Temple and Schur bounds for Ni₄ as a cubane

All 4 sites are Ni²⁺ (s = 1). H = Σ J Sᵢ·Sⱼ over 6 bonds (model values, cm⁻¹):
J = 14 on 1–3
J = 8 on 2–4
J = 5 on 1–2
J = 4 on 1–4, 2–3, 3–4
Bound E(S), the lowest energy of total spin S, and find the ground state's spin.

Bounds are rounded outwards (lower ones down, upper ones up), and the squared elements w and the terms of Schur's sum are rounded up. Errors and differences come from the printed numbers.

With S(…) summing spins, H is H₀ = 14 S₁·S₃ + 8 S₂·S₄ + 4 S(1,3)·S(2,4) plus V = S₁·S₂. If S(1,3) and S(2,4) have spins a and b, H₀ has Kambe's levels ε = 5 a(a+1) + 2 b(b+1) + 2 S(S+1) − 44. Also S₁·S₂ ≥ −1×(1 + 1) = −2.

By Weyl, a sector's nth level is at least its nth ε − 2; ρ is this bound for n = 2. Its first Kambe state has ⟨H⟩ = η ≥ E, where each bond of V adds J × projection factors × the dot product of the groups it joins. V's squared elements w to other states follow from 6j symbols, and only nonzero ones are listed. Temple gives E ≥ η − Σw/(ρ − η) if η < ρ. The Schur complement gives E ≥ L if L < ρ and Σ w/(ε − 2 − L) ≤ η − L.

S = 0, 3 multiplets: (a, b) = (0, 0) at ε = −44, (1, 1) at −30, (2, 2) at −2.
  η = −44 + 0 = −44, and ρ = −32.
  To (1, 1) at −30: w < 1.33334
  Temple: E ≥ −44 − 1.33334/12 ≥ −44.1112.
  Schur: L = −44.1102 works, as 1.33334/12.1102 ≤ 0.1101006 ≤ 0.1102.

S = 1, 6 multiplets: (a, b) = (0, 1) at ε = −36, (1, 0) at −30, (1, 1) at −26, (1, 2) at −18, …
  η = −36 + 0 = −36, and ρ = −32.
  To (1, 0) at −30: w < 0.44445
  To (1, 1) at −26: w < 0.33334
  To (1, 2) at −18: w < 0.55556
  Temple: E ≥ −36 − 1.33335/4 ≥ −36.3334.
  Schur: L = −36.1814 works, as 0.44445/4.1814 + 0.33334/8.1814 + 0.55556/16.1814 ≤ 0.106293 + 0.040744 + 0.034334 = 0.181371 ≤ 0.1814.

Diagonalization certifies −44.098127 ≤ E(0) ≤ −44.098126. Errors from that upper end, relative to η − E ≈ −44 + 44.098126 = 0.098126, with Schur and Ritz keeping the lowest Kambe states exactly:
  Weyl: ≥ −46 (1938%)
  Temple: ≥ −44.1112 (13%)
  1 state: ≥ −44.1102 (12%), ≤ −44 (100%)
  2 states: ≥ −44.098128 (<0.01%), ≤ −44.098053 (0.074%)
With the true second level, about −30.4173, in place of ρ, Temple's formula would give −44 − 1.33334/13.5827 ≈ −44.098165, an error of 0.040%.

For other spins Weyl gives E(2) ≥ −22 from (0, 2), E(3) ≥ 0 from (1, 2), E(4) ≥ 36 from (2, 2). So S = 0 is lowest, by between −36.1814 + 44.098126 = 7.916726 and −36 + 44.098127 = 8.098127 cm⁻¹.